Kambe's coupling scheme for a Heisenberg magnet on a graph of seven sites and 15 bonds

Site i has spin sᵢ and spin vector Sᵢ (ħ = 1). Find the lowest eigenvalue E₀, and the fields h at which the magnetization jumps when −hΣᵢ Sᵢᶻ is added, for
  (a) H = 2S₁·S₂ + 2S₁·S₃ − 2S₁·S₄ − 2S₁·S₅ + 3S₁·S₇ + S₂·S₃ − 2S₂·S₄ − 2S₂·S₅ + 3S₂·S₇ − 2S₃·S₄ − 2S₃·S₅ + 3S₃·S₇ + 3S₄·S₇ + 3S₅·S₇ + 3S₆·S₇, with spin 1/2 on sites 1, 2 and 3; 1 on sites 4, 5, 6 and 7
  (b) H = −S₁·S₂ − S₁·S₃ + S₁·S₄ + S₁·S₅ + S₁·S₇ + 2S₂·S₃ + S₂·S₄ + S₂·S₅ + S₂·S₇ + S₃·S₄ + S₃·S₅ + S₃·S₇ + S₄·S₇ + S₅·S₇ + S₆·S₇, with all spins 1/2
  (c) H = S₁·S₂ + S₁·S₃ + 3S₁·S₄ + 3S₁·S₅ + 3S₁·S₇ + 2S₂·S₃ + 3S₂·S₄ + 3S₂·S₅ + 3S₂·S₇ + 3S₃·S₄ + 3S₃·S₅ + 3S₃·S₇ + 3S₄·S₇ + 3S₅·S₇ + 3S₆·S₇, with all spins 1

(a) Let A = S₂ + S₃, B = S₁ + A, C = S₄ + S₅, D = B + C, F = D + S₆, S = F + S₇. Then
  H = S₂·S₃ + 2S₁·A − 2B·C + 3F·S₇ = −(1/2)A² + 2B² + C² − D² − (3/2)F² + (3/2)S² − 9/2.
These squares commute, a group of spin p has the square p(p + 1), and only the triangle rule ties their spins. For each spin of each group, keep the least sum of the terms within it, with the spins of its two parts that reach it:
  For A, spin 0 gives 0; 1 gives −1
  For B, spin 1/2 from (1/2, 1) gives −1 + 3/2 = 1/2; 3/2 from (1/2, 1) gives −1 + 15/2 = 13/2
  For C, spin 0 gives 0; 1 gives 2; 2 gives 6
  For D, spin 1/2 from (1/2, 0) gives 1/2 − 3/4 = −1/4; 3/2 from (1/2, 1) gives 1/2 + 2 − 15/4 = −5/4; 5/2 from (1/2, 2) gives 1/2 + 6 − 35/4 = −9/4; 7/2 from (3/2, 2) gives 13/2 + 6 − 63/4 = −13/4
  For F, spin 1/2 from (3/2, 1) gives −5/4 − 9/8 = −19/8; 3/2 from (5/2, 1) gives −9/4 − 45/8 = −63/8; 5/2 from (7/2, 1) gives −13/4 − 105/8 = −131/8; 7/2 from (7/2, 1) gives −13/4 − 189/8 = −215/8; 9/2 from (7/2, 1) gives −13/4 − 297/8 = −323/8
  For S, spin 1/2 from (3/2, 1) gives −63/8 + 9/8 = −27/4; 3/2 from (5/2, 1) gives −131/8 + 45/8 = −43/4; 5/2 from (7/2, 1) gives −215/8 + 105/8 = −55/4; 7/2 from (9/2, 1) gives −323/8 + 189/8 = −67/4; 9/2 from (9/2, 1) gives −323/8 + 297/8 = −13/4; 11/2 from (9/2, 1) gives −323/8 + 429/8 = 53/4

So E₀ = −67/4 − 9/2 = −85/4, at total spin 7/2. Minimizing each square separately would give −223/4, 162% too low. The slopes of the lower convex hull of the last line are the fields: the magnetization jumps to 9/2 at h = 27/2 and to 11/2 at h = 33/2.

(b) With the same groups,
  H = 2S₂·S₃ − S₁·A + B·C + F·S₇ = (3/2)A² − B² − (1/2)C² + (1/2)D² − (1/2)F² + (1/2)S² − 3/2.
The least partial sums are
  For A, spin 0 gives 0; 1 gives 3
  For B, spin 1/2 from (1/2, 0) gives −3/4; 3/2 from (1/2, 1) gives 3 − 15/4 = −3/4
  For C, spin 0 gives 0; 1 gives −1
  For D, spin 1/2 from (1/2, 1) gives −3/4 − 1 + 3/8 = −11/8; 3/2 from (1/2, 1) gives −3/4 − 1 + 15/8 = 1/8; 5/2 from (3/2, 1) gives −3/4 − 1 + 35/8 = 21/8
  For F, spin 0 from (1/2, 1/2) gives −11/8; 1 from (1/2, 1/2) gives −11/8 − 1 = −19/8; 2 from (3/2, 1/2) gives 1/8 − 3 = −23/8; 3 from (5/2, 1/2) gives 21/8 − 6 = −27/8
  For S, spin 1/2 from (1, 1/2) gives −19/8 + 3/8 = −2; 3/2 from (2, 1/2) gives −23/8 + 15/8 = −1; 5/2 from (3, 1/2) gives −27/8 + 35/8 = 1; 7/2 from (3, 1/2) gives −27/8 + 63/8 = 9/2

So E₀ = −2 − 3/2 = −7/2, at total spin 1/2. Minimizing each square separately would give −23/2, 229% too low. The magnetization jumps to 3/2 at h = 1, to 5/2 at h = 2 and to 7/2 at h = 7/2.

(c) With the same groups,
  H = 2S₂·S₃ + S₁·A + 3B·C + 3F·S₇ = (1/2)A² − B² − (3/2)C² + (3/2)D² − (3/2)F² + (3/2)S² − 8.
The least partial sums are
  For A, spin 0 gives 0; 1 gives 1; 2 gives 3
  For B, spin 0 from (1, 1) gives 1; 1 from (1, 0) gives −2; 2 from (1, 1) gives 1 − 6 = −5; 3 from (1, 2) gives 3 − 12 = −9
  For C, spin 0 gives 0; 1 gives −3; 2 gives −9
  For D, spin 0 from (2, 2) gives −5 − 9 = −14; 1 from (3, 2) gives −9 − 9 + 3 = −15; 2 from (3, 2) gives −9 − 9 + 9 = −9; 3 from (3, 2) gives −9 − 9 + 18 = 0; 4 from (3, 2) gives −9 − 9 + 30 = 12; 5 from (3, 2) gives −9 − 9 + 45 = 27
  For F, spin 0 from (1, 1) gives −15; 1 from (1, 1) gives −15 − 3 = −18; 2 from (1, 1) gives −15 − 9 = −24; 3 from (2, 1) gives −9 − 18 = −27; 4 from (3, 1) gives −30; 5 from (4, 1) gives 12 − 45 = −33; 6 from (5, 1) gives 27 − 63 = −36
  For S, spin 0 from (1, 1) gives −18; 1 from (2, 1) gives −24 + 3 = −21; 2 from (3, 1) gives −27 + 9 = −18; 3 from (4, 1) gives −30 + 18 = −12; 4 from (5, 1) gives −33 + 30 = −3; 5 from (6, 1) gives −36 + 45 = 9; 6 from (6, 1) gives −36 + 63 = 27; 7 from (6, 1) gives −36 + 84 = 48

So E₀ = −21 − 8 = −29, at total spin 1. Minimizing each square separately would give −92, 217% too low. The magnetization jumps to 2 at h = 3, to 3 at h = 6, to 4 at h = 9, to 5 at h = 12, to 6 at h = 18 and to 7 at h = 21.